Four protons and five neutrons in the 0g9/2 shell with a Gaussian force: bounds on the lowest I = 5/2, T = 1/2 level

Four protons and five neutrons occupy one j = 9/2 orbit, a finite basis of 20 states, as in the simplest model of ⁸⁹Ru on a ⁸⁰Zr core. In MeV,
H = −2 n₀ − 1.43 n₁ − 1.39 n₂ − 1.3 n₃ − 0.8 n₄ − 1.15 n₅ − 0.47 n₆ − 1.26 n₇ − 0.3 n₈ − 2.7 n₉,
where n_J counts the pairs of angular momentum J = 0, …, 9 (isospin 1 for even J, 0 for odd). The pair energies come, scaled and rounded, from an attraction ∝ exp(−r²/μ²) that acts only in even partial waves, with μ = 1.5 in units of the oscillator length. Bound E, the lowest of the 80 levels with total spin I = 5/2 and isospin T = 1/2.

Bounds are rounded outwards (lower ones down, upper ones up), and the certificate's collected terms down. Gaps and percentages come from the printed numbers.

⟨H⟩ depends only on the mean n_J ≥ 0, so minimizing it under any conditions that every state obeys bounds E from below. There are 9·8/2 = 36 pairs, so E ≥ 36·(−2.7) = −97.2. Written as a sum over pairs, T² fixes Y = n₀ + n₂ + n₄ + n₆ + n₈ at T(T + 1)/2 + 3·9·7/8 = 24. Likewise I² fixes X = 2 n₁ + 6 n₂ + 12 n₃ + 20 n₄ + 30 n₅ + 42 n₆ + 56 n₇ + 72 n₈ + 90 n₉ at I(I + 1) + 9·7·j(j + 1) = 35/4 + 6237/4 = 1568. These sum rules give −68.88, at n₀ = 155/9, n₈ = 61/9 and n₉ = 12.

The square of the rank-k multipole operator (k = 2, …, 9) can't be negative. Recoupled into pairs, it is G_k = 9 + 2 Σ R_k(J) n_J ≥ 0, with R_k(J) = −10(−1)^J{9/2 9/2 J; 9/2 9/2 k} (a 6j symbol). The isovector one (k ≥ 1) is G′_k = 27 + 2 (Σ_(J even) − 3 Σ_(J odd)) R_k(J) n_J ≥ 0. The SO(5) quasi-spin Casimir gives n₀ = [(9 − v)(17 − v)/4 + t(t + 1) − 3/4]/10 at seniority v and reduced isospin t. State counting allows (v, t) = (3, 3/2), (3, 1/2), (5, 5/2), (5, 3/2) and (5, 1/2), with n₀ = 12/5, 21/10, 2, 3/2 and 6/5, and three more, down to 0, so n₀ ≤ 12/5.

Of these 18 inequalities the minimum violates ten. Each step imposes the violated one that raises the bound most. Only the closest runners-up are named, and bounds come from the unrounded minima.
1. G₉ = 9 − (92378 n₀ − 75582 n₁ + 50388 n₂ − 27132 n₃ + 11628 n₄ − 3876 n₅ + 969 n₆ − 171 n₇ + 19 n₈ − n₉)/46189 is −25.4 there. Imposing G₉ ≥ 0 gives E ≥ −53.36, at n₀ ≈ 1.81, n₄ ≈ 21.33, n₈ ≈ 0.852 and n₉ = 12. In its place, G′₁ (which was −60) would give −54.71, G′₃ (which was −35) would give −58.73 and n₀ ≤ 12/5 would give −61.31.
2. G′₁ = 27 − (198 n₀ − 570 n₁ + 174 n₂ − 450 n₃ + 118 n₄ − 234 n₅ + 30 n₆ + 78 n₇ − 90 n₈ + 486 n₉)/99 is −60.2 there. Imposing G′₁ ≥ 0 gives E ≥ −49.72, at n₀ ≈ 7.10, n₁ ≈ 4.23, n₄ ≈ 6.86, n₈ ≈ 10.05 and n₉ ≈ 7.77. In its place, G′₂ (which was −8.3) would give −51.39, G₈ (which was −5.9) would give −52.60 and G₄ (which was −2.5) would give −53.30.
3. G₃ = 9 − (6006 n₀ + 4550 n₁ + 2093 n₂ − 555 n₃ − 2429 n₄ − 2709 n₅ − 1120 n₆ + 1568 n₇ + 2940 n₈ − 1764 n₉)/3003 is −11.3 there. Imposing G₃ ≥ 0 gives E ≥ −46.96, at n₀ ≈ 5.30, n₁ ≈ 1.18, n₃ ≈ 3.45, n₄ ≈ 9.35, n₈ ≈ 9.35 and n₉ ≈ 7.38. In its place, G′₉ (which was −9.7) would give −47.47.
4. Imposing n₀ ≤ 12/5 gives E ≥ −46.40, at n₀ = 12/5, n₁ ≈ 0.649, n₂ ≈ 5.53, n₃ ≈ 4.04, n₄ ≈ 6.34, n₈ ≈ 9.73 and n₉ ≈ 7.31. In its place, G′₂ (which was −3.1) would give −46.58.
5. G′₂ = 27 + (66 n₀ − 174 n₁ + 43 n₂ − 69 n₃ + n₄ + 57 n₅ − 32 n₆ + 96 n₇ − 12 n₈ − 108 n₉)/33 is −0.13 there. Imposing G′₂ ≥ 0 gives E ≥ −46.39, at n₀ = 12/5, n₁ ≈ 0.666, n₂ ≈ 5.53, n₃ ≈ 3.99, n₄ ≈ 6.34, n₅ ≈ 0.0448, n₈ ≈ 9.73 and n₉ ≈ 7.30. In its place, G₄ (which was −0.30) would give −46.39.
6. G₄ = 9 + (2574 n₀ + 1534 n₁ + 39 n₂ − 1041 n₃ − 1051 n₄ − 51 n₅ + 984 n₆ + 664 n₇ − 1116 n₈ + 324 n₉)/1287 is −0.24 there. Imposing G₄ ≥ 0 gives E ≥ −46.37, at n₀ = 12/5, n₁ ≈ 0.6759, n₂ ≈ 5.553, n₃ ≈ 3.957, n₄ ≈ 6.244, n₅ ≈ 0.07168, n₆ ≈ 0.1178, n₈ ≈ 9.684 and n₉ ≈ 7.295.
Now all 18 hold. For a certificate, subtract the conditions with rounded multipliers, collect terms, and give all 36 pairs the lowest coefficient:
H ≥ H − 0.2444 G₉ − 0.206 G′₁ − 0.2169 G₃ − 0.1941 (12/5 − n₀) − 0.0966 G′₂ − 0.06179 G₄ − 1.48 (Y − 24) − 0.008361 (X − 1568)
≥ 35.2861 − 2.2681 n₀ − 2.2684 n₁ − 2.2681 n₂ − 2.2684 n₃ − 2.2681 n₄ − 2.2684 n₅ − 2.2681 n₆ − 1.7665 n₇ − 2.2682 n₈ − 2.2681 n₉
≥ 35.2861 − 36·2.2684 ≥ −46.38. The unrounded certificate, which isn't printed, proves the stronger −46.37.
Leaving out one group at a time, the linear program falls to −52.13 without the G′_k, to −47.87 without the odd-rank G_k, to −46.46 without seniority and to −46.39 without the even-rank G_k.

Trial states in this sector bound E from above. One of greatest G₂, with n_J ≈ 1.44, 1.30, 4.87, 1.77, 5.66, 1.59, 3.88, 1.67, 8.15, 5.67, gives E ≤ −41.84. The best I = 5/2, T = 1/2 vector in 2,886 determinants (0.5 s), with n_J ≈ 1.57, 1.21, 4.85, 1.78, 5.44, 1.61, 4.09, 1.75, 8.05, 5.65, gives E ≤ −41.93. The best vector's excess of 4.45 MeV over −46.38 comes from the certificate's terms (multiplier times value in the unrounded state), led by 0.206·4.66 for G′₁ (22%), 0.5019·1.75 for n₇ (20%), 0.0966·8.99 for G′₂ (20%), 0.2169·2.86 for G₃ (14%) and 0.2444·2.28 for G₉ (13%).

For O of the form a†a†a† (T1) or a†a†a (T2), the three-body terms of O†O + OO† ≥ 0 cancel, which leaves 49 matrix conditions on the n_J, of size ≤ 10. Step 6 violates 31, above all T2 at rank 3/2 and isospin 1/2. That one implies 20 n₀ + 18 n₁ − 4 n₂ − 5 n₃ + 5 n₄ + 30 n₅ + 81 n₆ + 18 n₇ − 59 n₈ + 32 n₉ ≥ 0, where step 6 has −277, and this cut alone gives −46.05. With all 49, a minimum (uncertified) has n_J ≈ 2.40, 1.27, 4.29, 1.74, 5.69, 1.54, 3.22, 1.55, 8.41, 5.91.
conditions | E ≥ | gap | time
sum rules | −68.88 | 425% | <1 ms
linear program | −46.37 | 70% | 3 ms
+ T1 | −44.34 | 38% | 40 ms
+ T2 | −43.09 | 18% | 0.1 s
Gaps to the upper bound are shares of the 6.34 MeV of binding below −35.59, the mean energy of all T = 1/2 states. So −43.09 ≤ E ≤ −41.93 MeV, with the lower bound from the T2 row, whose own certificate isn't printed.

Nearby spins have these numbers of levels, two lower bounds and upper bound.
I | levels | linear program | + T1, T2 | E ≤
1/2 | 30 | −46.38 | −43.07 | −41.06
3/2 | 55 | −46.41 | −43.14 | −40.60
5/2 | 80 | −46.37 | −43.09 | −41.93
7/2 | 101 | −46.31 | −43.03 | −41.97
9/2 | 116 | −46.33 | −42.97 | −41.84
11/2 | 126 | −46.15 | −42.82 | −41.49
13/2 | 132 | −46.02 | −42.67 | −41.48
15/2 | 130 | −45.85 | −42.50 | −41.04
The lowest T = 1/2 level lies at or below −41.97. Run on all 25 possible spins, listed or not, the linear program leaves I ≤ 37/2 for it, the least bound among the rest being −41.45 at I = 39/2. Adding T1 and T2 leaves I ≤ 19/2, the least bound among the rest being −41.83 at I = 21/2.